Is there a gap in a qubit chain with the moves 0001 ↔ 0010 ↔ 0100 and 0011 ↔ 1010 ↔ 1100?

Each site of an infinite chain has the states |0⟩, |1⟩, and H = Σhᵢ, where hᵢ acts on 4 consecutive sites as P₁ + P₂, with orthogonal projectors on
P₁: |0001⟩ − |0010⟩ + 2|0100⟩
P₂: |0011⟩ − 2|1010⟩ + |1100⟩
Bound Δ, the infimum of the positive spectrum over all finite defects and domain walls between zero-energy states.

All bounds are rounded outwards (lower ones down, upper ones up).

The moves conserve the count N(1). Up to period 3, the repeating patterns on which no term acts are 0, 1 and 011.

Upper bounds. H maps a finite defect in such patterns only to other shapes and positions of it, and any positive level among these is at least Δ (z is the Bloch phase per step, tried at ±1). A search of hundreds of defects for low levels gave these examples:
- …000 1 000… only hops, in steps of 1. On it 6H = 6 − 3z − 3z⁻¹ + 2z² + 2z⁻². At z = 1 this is 2/3.
- …111 0000 111… reaches more than 1000 shapes. Keeping 3, 10, 40, 200, 1000 of them, always adding the narrowest neighbour (widths up to 5, 6, 9, 13, 24), and minimizing ⟨H²⟩/⟨H⟩, which ignores zero modes, gives Δ ≤ 0.896, 0.246, 0.0465, 0.00838, 0.00838, the last at z = −1.

On 5 sites, h₁+h₂ splits the strings on which it acts into connected classes:
00001 00010 00100 01000: [[1,−1,2,0], [−1,2,−3,2], [2,−3,5,−2], [0,2,−2,4]]/6, eigenvalues 0 (×2), 1/2, 3/2
00011 00101 01001 01010 01100: [[2,−1,2,−2,1], [−1,1,−2,0,0], [2,−2,4,0,0], [−2,0,0,4,−2], [1,0,0,−2,1]]/6, eigenvalues 0 (×3), 5/6, 7/6
00110 10001 10010 10100 11000: [[1,0,0,−2,1], [0,1,−1,2,0], [0,−1,1,−2,0], [−2,2,−2,8,−2], [1,0,0,−2,1]]/6, eigenvalues 0 (×3), 1/3, 5/3
00111 10101 11001 (and 1 more with this spectrum): [[1,−2,1], [−2,4,−2], [1,−2,1]]/6, eigenvalues 0 (×2), 1

On 7 sites, h₁+h₂+h₃+h₄ has these classes:
0000001 0000010 0000100 0001000 0010000 0100000: [[1,−1,2,0,0,0], [−1,2,−3,2,0,0], [2,−3,6,−3,2,0], [0,2,−3,6,−3,2], [0,0,2,−3,5,−2], [0,0,0,2,−2,4]]/6, characteristic polynomial x²(36x² − 54x + 17)(36x² − 90x + 29), eigenvalues 0 (×2), (15 − √109)/12, (9 − √13)/12, (9 + √13)/12, (15 + √109)/12
the 21 strings connected to 0000011: eigenvalues 0 (×5), 0.0240, 0.106, 0.136, 0.224, …
the 35 strings connected to 0000111: eigenvalues 0 (×11), 0.0246, 0.101, 0.105, 0.171, …
the 9 strings connected to 0001111: characteristic polynomial x⁵(324x⁴ − 1296x³ + 1890x² − 1188x + 271), eigenvalues 0 (×5), 0.619, 0.854, 1.15, 1.38
the 23 strings connected to 0011011: eigenvalues 0 (×11), 0.184, 0.195, 0.277, 0.357, …
0011111 1010111 1100111 1110101 1111001 (and 1 more with this spectrum): [[1,−2,1,0,0], [−2,4,−2,0,0], [1,−2,2,−2,1], [0,0,−2,4,−2], [0,0,1,−2,1]]/6, eigenvalues 0 (×3), 5/6, 7/6

Lower bounds. Let εₘ be the least nonzero level of m consecutive terms with open ends. Terms more than 3 apart commute, so their products are ≥ 0, and ‖h‖ ≤ 1. Squaring the block and adding its translates, as Knabe did, then gives Δ ≥ (mεₘ − 3²)/(m − 3), which no length below makes positive. A semidefinite program also looks for a γ for which H² − γH splits into positive m-term pieces and positive distant products, so Δ ≥ γ.
m | largest matrix | εₘ ≥ | in the class of | unknowns in the program | γ | seconds
4 | 35 | 0.0239 | 0000011 | 82 | fails (≈ −1.1) | 0.04
5 | 70 | 0.0137 | 00000111 | 540 | fails (≈ −0.80) | 0.2
6 | 126 | 0.00002 | 000000111 | 2950 | fails (≈ −0.51) | 5
7 | 252 | 0.00001 | 0000001111 | – | not run | 0.2

So Δ ≤ 0.00838, and none of these lower bounds is positive.